Shifting the density of four strictly correlated atoms on 8 sites of a square lattice

A finite lattice model has four atoms, at most one per site. The sites are A (0,0), B (0,1), C (2,0), D (3,0), E (4,0), F (3,1), G (4,1), H (5,1):

  A   C D E
  B     F G H

The soft-core pair energy 100/(1 + r⁶/64) is rounded to w = 98, 89, 50, 34, 8, 6, 2, 1, 0, 0 at squared distances r² = 1, 2, 4, 5, 9, 10, 16, 17, 25, 26. For 0 ≤ x ≤ 1 the mean occupations are ρ = A 0.7, B 0.4, C 1 − x, D 0.3, E 0.4, F 0.6, G x, H 0.6. A plan is a mixture of configurations (lists of occupied sites) with these means, and V(x) is the least mean repulsion of any plan.

The pair energies are
   B  C  D  E  F  G  H
A 98 50  8  2  6  1  0
B    34  6  1  8  2  0
C       98 50 89 34  6
D          98 98 89 34
E             89 98 89
F                98 50
G                   98

Lower bounds. For a potential u on the sites, let c be the least of repulsion minus summed u over the 70 configurations. Averaging over a plan gives V(x) ≥ c + Σ u_i ρ_i(x), a line of slope u_G − u_C. Each u below is optimal at the stated x, and a configuration that attains c is in brackets.
1. At x = 0, u = (55, 39, 121, 83, 85, 90, 39, 0) has c = 235 − 300 = −65 (ABCE) and Σuρ = 288 − 82x, so V ≥ 223 − 82x.
2. At x = 1, u = (0, 0, 13, 68, 108, 92, 125, 67) has c = 202 − 233 = −31 (ABEG) and Σuρ = 172 + 112x, so V ≥ 141 + 112x.
3. Lines 1 and 2 cross at x ≈ 0.42, where u = (15, 0, 42, 37, 77, 98, 86, 32) has c = 204 − 190 = 14 (ABEF) and Σuρ = 172.4 + 44x, so V ≥ 186.4 + 44x.
4. Lines 1 and 3 cross at x ≈ 0.29, where u = (22, 6, 88, 83, 85, 90, 39, 0) has c = 204 − 203 = 1 (ABEF) and Σuρ = 218.7 − 49x, so V ≥ 219.7 − 49x.
5. Lines 2 and 3 cross at x ≈ 0.67, where u = (15, 0, 32, 41, 81, 92, 94, 36) has c = 202 − 190 = 12 (ABEG) and Σuρ = 164 + 62x, so V ≥ 176 + 62x.
6. Lines 3 and 4 cross at x ≈ 0.36, where u = (17, 1, 44, 39, 46, 51, 39, 0) has c = 146 − 57 = 89 (ABDH) and Σuρ = 117 − 5x, so V ≥ 206 − 5x.
7. Lines 3 and 5 cross at x ≈ 0.58, where u = (15, 0, 46, 41, 81, 106, 94, 36) has c = 213 − 215 = −2 (ABFG) and Σuρ = 186.4 + 48x, so V ≥ 184.4 + 48x.
8. Lines 4 and 6 cross at x ≈ 0.31, where u = (22, 6, 54, 49, 51, 56, 39, 0) has c = 146 − 77 = 69 (ABDH) and Σuρ = 140.5 − 15x, so V ≥ 209.5 − 15x.

Upper bounds. At both ends, and wherever the highest line changes, a plan attains it:
x = 0: 0.3 ACEF + 0.3 ACFH + 0.3 BCDH + 0.1 ABCE costs 0.3·286 + 0.3·201 + 0.3·178 + 0.1·235 = 223.
Lines 1 and 4, x = 3.3/33 = 0.1: 0.3 ACFH + 0.3 BCDH + 0.2 ACEF + 0.1 ABEF + 0.1 ACEG costs 0.3·201 + 0.3·178 + 0.2·286 + 0.1·204 + 0.1·235 = 214.8.
Lines 4 and 8, x = 10.2/34 = 0.3: 0.3 ACFH + 0.2 ADFH + 0.2 BCEG + 0.1 ABEF + 0.1 ACEG + 0.1 BCDH costs 0.3·201 + 0.2·196 + 0.2·219 + 0.1·204 + 0.1·235 + 0.1·178 = 205.
Lines 8 and 6, x = 3.5/10 = 0.35: 0.3 ACFH + 0.3 BCEG + 0.25 ADFH + 0.05 ABDH + 0.05 ABEF + 0.05 ACEG costs 0.3·201 + 0.3·219 + 0.25·196 + 0.05·146 + 0.05·204 + 0.05·235 = 204.25.
Lines 6 and 3, x = 19.6/49 = 0.4: 0.3 ADFH + 0.3 BCEG + 0.2 ACFH + 0.1 ABEF + 0.1 ACGH costs 0.3·196 + 0.3·219 + 0.2·201 + 0.1·204 + 0.1·189 = 204.
Lines 3 and 7, x = 2/4 = 0.5: 0.3 ADFH + 0.3 BCEG + 0.1 ABFG + 0.1 ACFH + 0.1 ACGH + 0.1 AEFH costs 0.3·196 + 0.3·219 + 0.1·213 + 0.1·201 + 0.1·189 + 0.1·236 = 208.4.
Lines 7 and 5, x = 8.4/14 = 0.6: 0.3 ADFH + 0.2 BCEG + 0.1 ABFG + 0.1 ACGH + 0.1 AEFG + 0.1 AEFH + 0.1 BCGH costs 0.3·196 + 0.2·219 + 0.1·213 + 0.1·189 + 0.1·294 + 0.1·236 + 0.1·174 = 213.2.
Lines 5 and 2, x = 35/50 = 0.7: 0.3 ADFH + 0.3 AEFG + 0.3 BCGH + 0.1 ABEG costs 0.3·196 + 0.3·294 + 0.3·174 + 0.1·202 = 219.4.
x = 1: 0.3 AEFG + 0.3 AFGH + 0.3 BDGH + 0.1 ABEG costs 0.3·294 + 0.3·253 + 0.3·229 + 0.1·202 = 253.
Mixing neighbouring plans attains it in between, so V is exact throughout. Its greatest sag below its end-to-end chord is 31, and relative to that the largest gap was 54% with 2 lines, 20% with 3, 6.6% with 4 or 5 and 1.2% with 6 or 7.

At a kink two potentials are optimal, so their difference stops a combination of counts n from fluctuating:
x | slope | in every optimal plan
0.1 | −82 → −49 | n(ABC) = 2
0.3 | −49 → −15 | n(ABGH) = 2
0.35 | −15 → −5 | n(GH) − n(CD) = 0
0.4 | −5 → 44 | 49n(FG) + 34n(H) + 33n(E) + n(B) = 83, and also n(FG) = 1
0.5 | 44 → 48 | n(FG) − n(AB) = 0
0.6 | 48 → 62 | n(CF) = 1
0.7 | 62 → 112 | 31n(GH) + 27n(DE) − 15n(A) − 19n(C) = 43, and also n(AC) = 1
For any bias b between 62 and 112, V(x) − bx is least at x = 0.7.